37 particles with the Gaussian core exp(−4r²) in a periodic 2D cell

37 identical classical particles lie in a periodic cell of area 37, which is a √3 : 2 rectangle. They and their images interact by v(r) = exp(−4r²). Enclose e₀, the least value of the energy per particle e.

Bounds, including those on the frustration, are rounded outwards (lower ones down, upper ones up). Gaps come from the printed bounds.

The edges are 5.661, 6.536, and the wave exp(2πik·x) with indices (n₁ n₂) has k² = q/128.172, where q = 4n₁² + 3n₂². Take Ewald's split v = s + w with s = v and w = 0, as this Gaussian is narrow, and let a hat denote the Fourier transform. Then e = b + ½ Σ s(r) + ½ Σ m ŵ(k). The first sum is over a particle's partners and images, averaged over particles, and the second over k ≠ 0, with m = |Σ exp(2πik·x)|²/1369. The constant is b = [ŵ(0) − w(0)]/2 = 0. Both sums are nonnegative, so e₀ ≥ 0.

A Bravais lattice fits if its reciprocal basis has integer indices with determinant ±37. The best found are:
basis | q | first three r (partners) | ½ Σ s | e, at most
(5 3) (4 −5) | 127, 139 | 0.995 (2), 1.041 (2), 1.237 (2) | 0.03430 | 0.03430
(5 −2) (1 7) | 112, 151 | 0.935 (2), 1.085 (2), 1.307 (2) | 0.0405 | 0.0405
(1 6) (6 −1) | 112, 147 | 0.935 (2), 1.071 (2), 1.388 (2) | 0.0412 | 0.0412
(3 5) (5 −4) | 111, 148 | 0.931 (2), 1.075 (2), 1.422 (4) | 0.0418 | 0.0418
The best of 304 numerical descents is lower by 0.00239. A particle's nearest partners average 0.16 at 0.92–0.93, 0.11 at 0.96, 0.22 at 0.98, 0.11 at 1.00, 4.54 at 1.02–1.13 and 0.54 at 1.15–1.17, and its verified energy gives e₀ ≤ 0.03191.

Following Delsarte and Yudin, move a function g(x) = Σ g_k cos(2πk·x)/37 from the first sum to the second. Both stay nonnegative if g lies below s summed over images and g_k ≥ −ŵ(k), and the bound rises by [g₀ − g(0)]/2. Linear programs find g, and Taylor bounds on boxes prove the inequality. Gaps are relative to the 0.0319 between b and the upper bound. The relaxed (dual) optimum can give an unused wave an impossible m ≤ −0.002, and the first with k² < 5.5 is named.
q up to | waves | lower bound | gap | violated | seconds
43 | 40 | 0.0055 | 83% | m(3 2) = −0.54 | 0.3
84 | 78 | 0.02331 | 27% | m(2 5) = −0.37 | 0.3
139 | 122 | 0.02899 | 9.2% | m(6 0) = −0.057 | 0.4
283 | 258 | 0.02943 | 7.8% | m(6 7) = −0.13 | 0.9
427 | 386 | 0.02976 | 6.7% | m(1 12) = −0.0031 | 0.95
643 | 584 | 0.02977 | 6.7% | m(4 14) = −0.0022 | 0.98
So 0.02977 ≤ e₀ ≤ 0.03191.

Some waves of the best certificate, with m averaged over those related by symmetry (uncertified; 0 means zero within the solvers' tolerance):
indices | number | q | k | g_k | m, relaxed | m, trial
(0 1) | 2 | 3 | 0.153 | 0.260 | 0 | 4×10⁻⁶
(1 0) | 2 | 4 | 0.177 | 0.253 | 0 | 1×10⁻⁵
(1 1) | 4 | 7 | 0.234 | 0.233 | 0 | 1×10⁻⁵
(2 4) | 4 | 64 | 0.707 | 0.0365 | 0 | 0.00093
(3 5) | 4 | 111 | 0.931 | 0.00335 | 0 | 0.0021
(1 6) | 4 | 112 | 0.935 | 0.0027 | 0 | 0.0033
(4 4) | 4 | 112 | 0.935 | 0.0029 | 0 | 0.0082
(5 2) | 4 | 112 | 0.935 | 0.0027 | 0 | 0.0080
(2 6) | 4 | 124 | 0.984 | 0.00080 | 0 | 0.0011
(5 3) | 4 | 127 | 0.995 | 0.00038 | 0 | 0.026
(4 5) | 4 | 139 | 1.041 | 0 | 0.10 | 0.025
(3 6) | 4 | 144 | 1.060 | 0 | 0.42 | 0.76
(6 0) | 2 | 144 | 1.060 | 0 | 0.31 | 0.70
(0 7) | 2 | 147 | 1.071 | 0 | 0.087 | 0.022
(6 1) | 4 | 147 | 1.071 | 0 | 0.12 | 0.022
(5 4) | 4 | 148 | 1.075 | 0 | 0.22 | 0.025
(1 7) | 4 | 151 | 1.085 | 0 | 0.14 | 0.014
(6 2) | 4 | 156 | 1.103 | 0 | 0.16 | 0.014
(2 7) | 4 | 163 | 1.128 | 0 | 0.10 | 0.0063
(6 3) | 4 | 171 | 1.155 | 1.3×10⁻⁵ | 0 | 0.0083
(4 6) | 4 | 172 | 1.158 | 0 | 0.041 | 0.019
Over all waves, and from unrounded values, the trial's ½ Σ (ŵ + g_k) m is 38% of the gap, with 3% from (2 4), and its pairs' s − g is the rest.

The infinite triangular crystal has e = 0.02960. This cell provably frustrates it, by between 0.00017 and 0.0024 per particle.